Cutting a C₂₂H₁₆ cation with four hexagons into fragments: lower bounds in the extended Hubbard model

The neutral parent is C₂₂H₁₆, with the SMILES C=Cc1cccc2cc3cc(-c4ccccc4)ccc3cc12. Its 22 carbons, numbered in that order, have one π orbital each, and the 25 bonds are 1–2–…–17, 18–19–20–21–22, 3–22, 7–22, 9–20, 11–18 and 12–17. The Hamiltonian is H = −Σ tᵢⱼhᵢⱼ + U Σ nᵢ↑nᵢ↓ + V Σ (nᵢ − 1)(nⱼ − 1), where hᵢⱼ = Σσ (c†ᵢσ cⱼσ + h.c.) hops along a bond. The hopping tᵢⱼ is 1.1 on 1–2, 0.9 on 2–3 and 11–12, and 1 on the other bonds, with U = 12 and V = 1 on the bonds.

We bound E₀, the lowest energy of this finite lattice model with 21 π electrons, using interacting pieces of at most six atoms.

Bounds are rounded outwards (lower ones down, upper ones up, after a tiny safety margin that can shift even round values). Gaps and percentages come from the printed numbers.

From above, the best determinant found gives −5.575 and a matrix-product state of bond dimension 300 gives E₀ ≤ −7.901, with a hopping energy of −13.1. For a lower bound, put xᵢ = nᵢ − 1 and qᵢ = xᵢ²/2. Since Σxᵢ = −1, the on-site terms equal 12Σqᵢ − 6, and any multiple μ(Σxᵢ + 1) can be subtracted. If H is cut into pieces, E₀ is at least the sum of their lowest eigenvalues, each taken over all electron numbers N and spins S (Anderson's bound).

Start with the bonds. Each term is shared equally among those of the 25 pieces that contain it. Here μ = −5.4, which leaves a constant of −0.6. Like pieces share a row.

piece | how many | N, S | energy ≥
−1.1h₁₂ + 12q₁ + 6q₂ + 5.4x₁ + 2.7x₂ + x₁x₂ | 1 | 1, 1/2 | −0.66019
−0.9h₂₃ + 6q₂ + 4q₃ + 2.7x₂ + 1.8x₃ + x₂x₃ | 1 | 2, 0 | −0.71342
−h₃₄ + 4q₃ + 6q₄ + 1.8x₃ + 2.7x₄ + x₃x₄ | 12 | 2, 0 | −0.85350
−h₃,₂₂ + 4(q₃ + q₂₂) + 1.8(x₃ + x₂₂) + x₃x₂₂ | 3 | 2, 0 | −1.00001
−h₄₅ + 6(q₄ + q₅) + 2.7(x₄ + x₅) + x₄x₅ | 7 | 2, 0 | −0.70157
−0.9h₁₁,₁₂ + 4(q₁₁ + q₁₂) + 1.8(x₁₁ + x₁₂) + x₁₁x₁₂ | 1 | 2, 0 | −0.84308

So E₀ ≥ −0.6 − 0.66019 − 0.71342 − 12×0.85350 − 3×1.00001 − 7×0.70157 − 0.84308 = −20.96971. The pieces' ground states disagree: ⟨q₂⟩ is 0.070 in {2, 3} but 0.284 in {1, 2} (the symmetry-averaged trial state has 0.029). Moving a little of a term to the piece where it contributes the higher energy raises the sum.

The next table tunes the shares, then adds a free-electron piece that spans the whole graph (its minimum is −Σ|one-electron levels|), and then lets overlapping pieces trade terms Sᵢ·Sⱼ, xᵢxⱼ and longer hops that cancel in the sum. Each entry has its own tuned μ. A piece that lies inside a larger one is dropped. A linking piece is a bond that those rings miss, with its neighbours if that makes at most six.

pieces | how many | atoms in each | equal | tuned | free piece | trades | gap/hopping energy | seconds
bonds | 25 | 2 | −20.97 | −20.82 | −19.52 | −19.52 | 89% | 4.5
stars (an atom and its neighbours) | 21 | 3–4 | −12.34 | −10.80 | −10.80 | −10.75 | 22% | 9.7
connected triples | 35 | 3 | −13.77 | −12.39 | −12.39 | −12.37 | 34% | 15
hexagons with linking pieces | 6 | 5–6 | −10.18 | −9.54 | −9.54 | −9.46 | 12% | 32
connected sets of four | 56 | 4 | −13.04 | −10.40 | −10.40 | −10.25 | 18% | 140
bonds with all their neighbours | 24 | 4–6 | −11.73 | −9.84 | −9.84 | −9.70 | 14% | 100

For the hexagons with linking pieces, the three steps remove 28%, 0% and 4% of the equal shares' gap.

Here is a whole certificate on the hexagons with linking pieces, with the shares from the column “tuned” rounded. Here μ = −4.2, which leaves a constant of −1.8. A piece's slack is its mean in the trial state less its bound.

piece | copies | N, S | energy ≥ | slack
−1.1h₁₂ − 0.9h₂₃ − 0.3h₃₄ − 0.5h₃,₂₂ + 12(q₁ + q₂) + 6.6q₃ + 1.7q₄ + 2q₂₂ + 4.2(x₁ + x₂) + 2.2x₃ + 0.6x₄ + 0.8x₂₂ + x₁x₂ + x₂x₃ + 0.3x₃x₄ + 0.2x₃x₂₂ | 1 | 5, 1/2 | −0.882 | 0.153
−0.7h₃₄ − 0.5(h₃,₂₂ + h₇,₂₂) − (h₄₅ + h₅₆ + h₆₇) + 5.4q₃ + 10.3q₄ + 12(q₅ + q₆) + 6.1q₇ + 4.2q₂₂ + 2x₃ + 3.6x₄ + 4.2(x₅ + x₆) + 2.4x₇ + 1.5x₂₂ + 0.7x₃x₄ + 0.8x₃x₂₂ + x₄x₅ + x₅x₆ + x₆x₇ + 0.2x₇x₂₂ | 1 | 5, 1/2 | −1.438 | 0.269
−(h₇₈ + h₈₉ + h₂₀,₂₁ + h₂₁,₂₂) − 0.5h₇,₂₂ − 0.4h₉,₂₀ + 5.9q₇ + 12(q₈ + q₂₁) + 5.6q₉ + 5.8(q₂₀ + q₂₂) + 1.8x₇ + 4.2(x₈ + x₂₁) + 1.9(x₉ + x₂₂) + 2x₂₀ + x₇x₈ + x₈x₉ + x₂₀x₂₁ + x₂₁x₂₂ + 0.8x₇x₂₂ + 0.7x₉x₂₀ | 1 | 6, 0 | −1.745 | 0.569
−(h₉,₁₀ + h₁₈,₁₉ + h₁₉,₂₀) − 0.6(h₉,₂₀ + h₁₁,₁₈) − 0.7h₁₀,₁₁ + 6.4q₉ + 10.6q₁₀ + 4.7q₁₁ + 9.6q₁₈ + 12q₁₉ + 6.2q₂₀ + 2.3x₉ + 3.7x₁₀ + 1.7x₁₁ + 3.3x₁₈ + 4.2x₁₉ + 2.2x₂₀ + x₉x₁₀ + x₁₈x₁₉ + x₁₉x₂₀ + 0.3x₉x₂₀ + 0.9x₁₀x₁₁ + 0.8x₁₁x₁₈ | 1 | 5, 1/2 | −1.603 | 0.349
−0.3h₁₀,₁₁ − 0.9h₁₁,₁₂ − 0.4(h₁₁,₁₈ + h₁₂,₁₃ + h₁₂,₁₇) + 1.4q₁₀ + 7.3q₁₁ + 7.5q₁₂ + 1.9(q₁₃ + q₁₇) + 2.4q₁₈ + 0.5x₁₀ + 2.5x₁₁ + 2.3x₁₂ + 0.7(x₁₃ + x₁₇) + 0.9x₁₈ + 0.1x₁₀x₁₁ + x₁₁x₁₂ + 0.2x₁₁x₁₈ − 0.2(x₁₂x₁₃ + x₁₂x₁₇) | 1 | 6, 0 | −0.706 | 0.282
−0.6(h₁₂,₁₃ + h₁₂,₁₇) − (h₁₃,₁₄ + h₁₄,₁₅ + h₁₅,₁₆ + h₁₆,₁₇) + 4.5q₁₂ + 10.1(q₁₃ + q₁₇) + 12(q₁₄ + q₁₅ + q₁₆) + 1.9x₁₂ + 3.5(x₁₃ + x₁₇) + 4.2(x₁₄ + x₁₅ + x₁₆) + 1.2(x₁₂x₁₃ + x₁₂x₁₇) + x₁₃x₁₄ + x₁₄x₁₅ + x₁₅x₁₆ + x₁₆x₁₇ | 1 | 6, 0 | −1.413 | 0.064

So E₀ ≥ −1.8 − 0.882 − 1.438 − 1.745 − 1.603 − 0.706 − 1.413 = −9.587. The slacks add up to 1.686, which is this certificate's gap, and 34% of that lies in the piece on {7, 8, 9, 20, 21, 22}. The best entry in the table of all the cuts gives −9.46 ≤ E₀ ≤ −7.901.